Local-energy lower bounds in the triplet M = 0⁺ sector of charges −1, −1, +2 with masses 1, 1, ∞ in a plane

Particles 1, 2 and 3 have charges −1, −1, +2 and masses 1, 1, ∞, and move in a continuous plane, with 1/r potentials. The first two are identical, with spin ½. With ħ = 1,
H = p₁²/2 + p₂²/2 − 2/r₁ − 2/r₂ + 1/r₁₂,
where r₁ and r₂ are measured from particle 3.
The triplet M = 0⁺ sector has angular momentum 0, even parity under reflection and antisymmetry in the positions of 1 and 2. Its continuum starts at E∞ = −8, the 1s energy of the pair (1, 3). Bound the bottom E₁ of its spectrum from below without knowing any higher level, with gaps relative to the binding energy B = E∞ − E₁.

Bounds and the final range are rounded outwards (lower ends down, upper ends up). Gaps come from the printed numbers.

Barta's inequality. Exchange symmetry forces a node on r₁ = r₂. Take φ = N exp(−S) with N = (r₂² − r₁²), which needn't be normalizable. Writing ψ = φf gives ⟨H⟩ = ∫ |φ|² Σᵢ|∇ᵢf|²/(2mᵢ) + ⟨Hφ/φ⟩, so E₁ is at least the infimum of the local energy Hφ/φ = V + Σᵢ(ΔᵢS − |∇ᵢS|² + 2∇ᵢS·∇ᵢN/N)/(2mᵢ), as the kinetic energy annihilates N. The poles of the potential V cancel if S's slope in each distance is exactly that pair's reduced mass times its attraction, divided by ½ (in a plane) plus the order of N's zero where that pair meets, here 1 × 2/0.5 and −0.5 × 1/1.5. That gives S₀ = 4r₁ + 4r₂ − (1/3)r₁₂ and, with θᵢ the angle at particle i,
Hφ/φ = −145/9 + (4/3) cos θ₁ + (4/3) cos θ₂ + 8/(r₁ + r₂),
whose last term is positive and vanishes far out. The rest is least on a straight line, since a stationary triangle would need all three cosines' coefficients to share a strict sign. With particle 1, 2 or 3 in the middle it is −145/9, −145/9 or −121/9, so E₁ ≥ −145/9. Dropping the repulsion gives −80/9, which is better. From above, 142 Hylleraas terms give E₁ ≤ −8.29596, which sets the scale B ≈ 0.2960.

Cubic corrections. Take S = S₀ + P/(ℓ² + r₁² + r₂²) with ℓ = 3, where the cubic P leaves those slopes unchanged wherever two particles meet. Hφ/φ is concave in P, so the best P solves a convex problem. Its terms were dropped one at a time, always the one least missed on a sample of triangles. The table admits them in the reverse order, and gives the best bound so far:
term added | E₁ ≥ | gap/B
(r₁³ + r₂³) | −13.2 | 17
(r₁ + r₂)(r₁r₂ − r₁₂²) | −11.59 | 11
r₁₂³ | −10.28 | 6.7
r₁₂² | −10.05 | 5.9
[r₁r₂(r₁ + r₂ − r₁₂) + r₁₂(r₁² + r₂²)/2] | −9.91 | 5.5
(r₁² + r₂²) | −9.91 | 5.5
With all the terms, ℓ = 0.2 gives −11.08, ℓ = 0.4 gives −10.83 and ℓ = 1 gives −10.29.

Certificates. Clearing denominators turns Hφ/φ − E into a polynomial of degree 12, and its Bernstein coefficients are checked to be nonnegative on boxes of size and shape that cover all triangles, however large. With P's coefficients rounded, which can cost a little,
P = −2.3(r₁³ + r₂³) proves E₁ ≥ −13.2;
P = −2.5(r₁³ + r₂³) − 0.13(r₁ + r₂)(r₁r₂ − r₁₂²) proves E₁ ≥ −11.61;
P = 0.35r₁₂² − 3.1(r₁³ + r₂³) − 0.29r₁₂³ − 0.51(r₁ + r₂)(r₁r₂ − r₁₂²) − 0.47[r₁r₂(r₁ + r₂ − r₁₂) + r₁₂(r₁² + r₂²)/2] proves E₁ ≥ −9.92. On a few triangles, the local energy of S₀ compares as follows with that for the last P, whose three parts use the unrounded slopes:
r₁, r₂, r₁₂ | Hφ/φ for S₀ | S's three slopes | V | terms linear in S | quadratic term | Hφ/φ
1, 2, 2 | −11.9 | 3.29, 1.66, −0.0615 | −2.5000 | 0.8765 | −6.6441 | −8.2676
1, 5, 4 | −14.8 | 3.85, 0.325, −0.0590 | −2.15 | 1.45 | −7.69 | −8.39
1, 5, 6 | −12.1 | 4.23, 0.373, −0.166 | −2.2 | 1.9 | −8.3 | −8.6
2, 10, 10 | −14.0 | 4.23, 0.446, −0.0912 | −1.10 | 0.94 | −8.97 | −9.13
4, 5, 1 | −15.2 | 2.19, 1.28, −0.158 | 0.1 | −0.9 | −3.4 | −4.2
6, 8, 10 | −13.7 | 2.53, 1.05, 0.234 | −0.48 | −0.49 | −4.38 | −5.35

What holds the cubic bound down at ℓ = 3. The dual optimum (uncertified) is a distribution over the triangles where Hφ/φ is least, here with r₁ ≤ r₂. Each row merges nearby triangles and shows the heaviest:
weight | r₁, r₂, r₁₂
52% | infinitely large, as ≈ 0 : 1.00 : 1.00 (flat)
42% | 10.7, 38.8, 49.5 (flat)
6% | 0.08, 1.75, 1.67 (flat)
< 1% | all others

Higher degrees. Take S = S₀ + P/(ℓ² + r₁² + r₂²)ⁿ, with P of degree 2n + 1 and ℓ from a coarse scan:
n | coefficients | ℓ | E₁ ≥ | gap/B | seconds
1 | 6 | 3 | −9.91 | 5.5 | 0.4
2 | 23 | 3 | −8.412 | 0.39 | 2
3 | 55 | 2 | −8.3158 | 0.067 | 20
4 | 106 | 2 | −8.30036 | 0.015 | 60
So −8.30036 ≤ E₁ ≤ −8.29596. The binding energy lies between 0.29596 and 0.30036.